Two-electron density-matrix bounds for acrylic acid (C₃H₄O₂) with its C1–C2–C3–O1 dihedral at 120°, (8e, 8o)

The model geometry is planar Cs, with these bond lengths in Å: C1–C2 1.33; C2–C3 1.48; C3–O1 1.34; C3–O2 1.20; C1–H1 1.08; C1–H2 1.08; C2–H3 1.08; O1–H4 0.97. Angles: C3–C2–C1 121°, O1–C3–C2 112°, O2–C3–C2 126°, H3–C2–C1 123°, H1–C1–C2 120°, H2–C1–C2 122°, H4–O1–C3 110°. Dihedrals: O1–C3–C2–C1 180°, C3–C2–C1–H1 0°, H4–O1–C3–C2 180°. From there the two halves turn rigidly about C2–C3, until the dihedral C1–C2–C3–O1 is 120°. H is the Coulomb Hamiltonian of 8 electrons in the 8 natural orbitals of a singlet CASSCF/6-31G solution, with 15 inner orbitals kept full. This finite model is defined by its integrals in double precision, and its lower bounds say nothing about the continuum.

Orbitals (main atomic weights):
1: σ(C2–C3); C2 2p 30%, C3 2p 23%, C1 2p 13%
2: σ(C1–H1); H1 1s 34%, C1 2p 29%, C1 2s 11%
3: π(C3–O2); O2 2p 63%, C3 2p 30%
4: π(C1–C2); C2 2p 48%, C1 2p 47%
5: π*(C1–C2); C1 2p 48%, C2 2p 39%
6: π*(C3–O2); C3 2p 52%, O2 2p 26%
7: σ*(C1–H1); H1 1s 42%, C1 2p 18%, C1 2s 12%
8: σ*(C2–C3); C2 2p 25%, C3 2s 17%, C3 2p 16%

The determinant Φ with occupations |22220000⟩ lies at −265.5184 hartree. E is H's lowest singlet eigenvalue, in millihartree (mEh) from there, and −E will be called the correlation energy. How closely does each positivity condition bound E, and what does it forbid?

Energy bounds are rounded outwards (lower ones down, upper ones up). The gaps and percentages that follow come from the printed numbers, and are rounded down where marked ≥.

⟨H⟩ is linear in the one- and two-electron density matrices (the moments), so its minimum under conditions that every state obeys is a lower bound, here certified in interval arithmetic. The minimizing moments are called the optimum. With annihilators a, occupations n = a†a and their total N, ⟨B†B⟩ ≥ 0 for any linear combination B of monomials aa (D), a†a† (Q) or a†a (G). For aaa (T1) or a†aa (T2), the three-electron terms cancel in ⟨B†B + BB†⟩ ≥ 0. The moments are spin-invariant, and obey the sum rules ⟨X(N − 8)⟩ = ⟨XS_z⟩ = 0 for X = 1 or a†a. So the 8 electrons form 10 singlet and 18 triplet pairs, as do the 8 holes. The 1,108 distinct moments fill blocks of these sizes.
operators | size
D, Q, spin 0 | 36
D, Q, spin 1 | 28
G, spin 0 | 64
G, spin 1 | 64
T1, spin 1/2 | 168
T1, spin 3/2 | 56
T2, spin 1/2 | 512
T2, spin 3/2 | 224

H couples Φ by V = 123 mEh to a function with occupations |22202000⟩ that lies Δ = 606 above it, so those two alone reach about Δ/2 − √(V² + Δ²/4) = −24. Full CI (1,764 singlet functions) gives a state Ψ with the leading weights |22220000⟩ 0.903, |22202000⟩ 0.035, |22020200⟩ 0.019, |22021100⟩ 0.0077, |22201100⟩ 0.0050, |11220011⟩ 0.0038 and occupations 1.982, 1.981, 1.933, 1.905, 0.098, 0.065, 0.019, 0.017. Ψ proves E ≤ −102.6194 and is numerically exact, so a lower bound's gap to that is its own slack. Among cheaper upper bounds, CISD (153 functions) gives −96.3, CISDT (569 functions) gives −96.6 and CISDTQ (1,195 functions) gives −102.494.

In the ladder, Pauli caps each spin orbital at one electron. An eigenvalue is the least value of a condition's mean square over B with coefficients of norm 1, and the last column has those below −10⁻⁵ of the next two conditions, at each optimum.
conditions | E ≥ | gap | gap over −E | seconds | eigenvalues
D | −4485 | 4382.3806 | 4271% | 0.8 | Q −3.0, G −12
D+Pauli | −3136 | 3033.3806 | 2956% | 0.8 | Q −1.0, G −6.0
DQ | −833 | 730.3806 | 712% | 0.6 | G −3.0, T1 −0.50
DG | −114.12 | 11.5006 | 11% | 1.3 | Q −0.037, T1 −0.034
DQG | −111.01 | 8.3906 | 8.2% | 1.7 | T1 −0.0053, T2 −0.0093
DQG+T1 | −104.141 | 1.5216 | 1.5% | 3.3 | T2 −0.0023
DQG+T2 | −102.7595 | 0.1401 | 0.14% | 26 | T1 −0.00001
DQG+T1+T2 | −102.7584 | 0.1390 | 0.14% | 20 | –

D alone lets orbital 2 [σ(C1–H1)] hold 3.95 electrons, and Pauli closes 31% of the D gap.

The D+Pauli optimum violates Q, for example on orbitals 1 [σ(C2–C3)] and 3 [π(C3–O2)]. For B = a†₁↑a†₃↑, B†B = (1−n₁↑)(1−n₃↑) = 1 − n₁↑ − n₃↑ + n₁↑n₃↑ has the rounded mean 0.000 in Ψ, but −0.931 in that optimum. In all, Q closes 76% of the D+Pauli gap. Imposing this inequality alone gives E ≥ −2997, or 6.0% of the gain from Q. All of Q on these 2 orbitals gives E ≥ −2804, or 14% of that gain.

The DQ optimum violates G, for example on orbitals 1 [σ(C2–C3)], 3 [π(C3–O2)], 5 [π*(C1–C2)] and 7 [σ*(C1–H1)]. Take B₁ = a†₁↑a₃↑ and B₂ = a†₅↑a₇↑.
rounded mean of | Ψ | DQ
B₁†B₁ = (1−n₁↑)n₃↑ = n₃↑ − n₁↑n₃↑ | 0.009 | 0.223
B₂†B₂ = (1−n₅↑)n₇↑ = n₇↑ − n₅↑n₇↑ | 0.009 | 0.146
B₁†B₂ = a†₃↑a₁↑a†₅↑a₇↑ = a†₃↑a†₅↑a₇↑a₁↑ | 0.000 | −0.754
In the last column the cross term's size exceeds the Cauchy–Schwarz limit √(0.223×0.146) = 0.180. For B = B₁ + B₂, ⟨B†B⟩ = 0.223 + 0.146 − 2×0.754 = −1.139, against 0.018 in Ψ. In all, G closes 99% of the DQ gap. Imposing this 2×2 block alone gains next to nothing. All of G on these 4 orbitals gives E ≥ −829, or 0.6% of the gain from G.

The DG optimum violates Q, for example on orbitals 2 [σ(C1–H1)], 4 [π(C1–C2)] and 5 [π*(C1–C2)]. Take B₁ = a†₅↑a†₅↓, B₂ = a†₄↑a†₄↓ and B₃ = a†₂↑a†₂↓.
rounded mean of | Ψ | DG
B₁†B₁ = (1−n₅↑)(1−n₅↓) = 1 − n₅↑ − n₅↓ + n₅↑n₅↓ | 0.941 | 0.940
B₂†B₂ = (1−n₄↑)(1−n₄↓) = 1 − n₄↑ − n₄↓ + n₄↑n₄↓ | 0.042 | 0.046
B₃†B₃ = (1−n₂↑)(1−n₂↓) = 1 − n₂↑ − n₂↓ + n₂↑n₂↓ | 0.006 | 0.006
B₁†B₂ = a₅↓a₅↑a†₄↑a†₄↓ = a†₄↑a†₄↓a₅↓a₅↑ | −0.185 | −0.190
B₁†B₃ = a₅↓a₅↑a†₂↑a†₂↓ = a†₂↑a†₂↓a₅↓a₅↑ | −0.014 | −0.053
B₂†B₃ = a₄↓a₄↑a†₂↑a†₂↓ = a†₂↑a†₂↓a₄↓a₄↑ | 0.003 | −0.009
For B = B₁ + 3B₂ + 3B₃, the last column gives ⟨B†B⟩ = 0.940 + 9×0.046 + 9×0.006 − 6×0.190 − 6×0.053 − 18×0.009 = −0.212, against 0.233 in Ψ. In all, Q closes 27% of the DG gap. Imposing this 3×3 block alone gives E ≥ −113.95, or 5.5% of the gain from Q. All of Q on these 3 orbitals gives E ≥ −113.95, or 5.5% of that gain.

The DQG optimum violates T1, for example on orbitals 3 [π(C3–O2)], 4 [π(C1–C2)] and 6 [π*(C3–O2)]. For B = a₆↑a₄↑a₃↑ (braces are anticommutators), {B†, B} = n₃↑n₄↑n₆↑ + (1−n₃↑)(1−n₄↑)(1−n₆↑) = 1 − n₃↑ − n₄↑ − n₆↑ + n₃↑n₄↑ + n₃↑n₆↑ + n₄↑n₆↑ has the mean 0.0005 in Ψ, but −0.0009 in that optimum. In all, T1 closes 82% of the DQG gap. Imposing this inequality alone gives E ≥ −110.99, or 0.3% of the gain from T1. All of T1 on these 3 orbitals gives E ≥ −110.99, or 0.3% of that gain.

The DQG optimum violates T2, for example on orbitals 1 [σ(C2–C3)], 2 [σ(C1–H1)], 4 [π(C1–C2)], 7 [σ*(C1–H1)] and 8 [σ*(C2–C3)]. Take B₁ = a†₄↓a₈↑a₁↑ and B₂ = a†₄↓a₇↑a₂↑.
rounded mean of | Ψ | DQG
{B₁†, B₁} = n₁↑(1−n₄↓)n₈↑ + (1−n₁↑)n₄↓(1−n₈↑) = n₄↓ − n₁↑n₄↓ + n₁↑n₈↑ − n₄↓n₈↑ | 0.0038 | 0.0031
{B₂†, B₂} = n₂↑(1−n₄↓)n₇↑ + (1−n₂↑)n₄↓(1−n₇↑) | 0.0037 | 0.0025
{B₁†, B₂} = [(1−n₄↓) + n₄↓]a†₁↑a†₈↑a₇↑a₂↑ = a†₁↑a†₈↑a₇↑a₂↑ | −0.0033 | −0.0034
In the last column the cross term's size exceeds the Cauchy–Schwarz limit √(0.0031×0.0025) = 0.0028. For B = B₁ + B₂, ⟨B†B + BB†⟩ = 0.0031 + 0.0025 − 2×0.0034 = −0.0012, against 0.0009 in Ψ. In all, T2 closes 98% of the DQG gap. Imposing this 2×2 block alone gives E ≥ −110.99, or 0.2% of the gain from T2. All of T2 on these 5 orbitals gives E ≥ −110.41, or 7.3% of that gain.

T2 closes 91% of the DQG+T1 gap. Its eigenvalue −0.0023 at that optimum belongs to B = 0.39 n₆↓a₃↑ + 0.37 n₆↑a₃↑ − 0.36 n₃↓a₃↑ − 0.20 a†₃↓a₆↓a₆↑ − 0.17 a†₃↓a₄↓a₃↑ + …

The optima's moments, here and above, are uncertified. In this selection, n with no arrow counts both spins, and S is an orbital's spin.
rounded mean of | Ψ | DQG+T1+T2 | DQG+T1 | DQG | DQ
n₁ | 1.982 | 1.982 | 1.982 | 1.979 | 1.000
n₂ | 1.981 | 1.980 | 1.979 | 1.978 | 1.000
n₃ | 1.933 | 1.932 | 1.932 | 1.930 | 1.000
n₄ | 1.905 | 1.905 | 1.904 | 1.899 | 1.000
n₅ | 0.098 | 0.098 | 0.100 | 0.104 | 1.000
n₆ | 0.065 | 0.065 | 0.066 | 0.068 | 1.000
n₇ | 0.019 | 0.019 | 0.021 | 0.023 | 1.000
n₈ | 0.017 | 0.017 | 0.017 | 0.021 | 1.000
a†₅↑a†₅↓a₄↓a₄↑ | −0.185 | −0.185 | −0.186 | −0.191 | 0.184
a†₆↑a†₆↓a₃↓a₃↑ | −0.141 | −0.141 | −0.141 | −0.143 | 0.200
a†₇↑a†₇↓a₂↓a₂↑ | −0.058 | −0.058 | −0.059 | −0.066 | 0.119
S₅·S₆ | −0.012 | −0.012 | −0.010 | −0.011 | −0.573
S₁·S₂ | −0.004 | −0.004 | −0.003 | −0.003 | −0.029

So −102.7584 ≤ E ≤ −102.6194. CISD provably holds at least 96.3/111.01 ≥ 86.7% of the correlation energy by DQG, and 96.3/102.7584 ≥ 93.7% by DQG+T1+T2.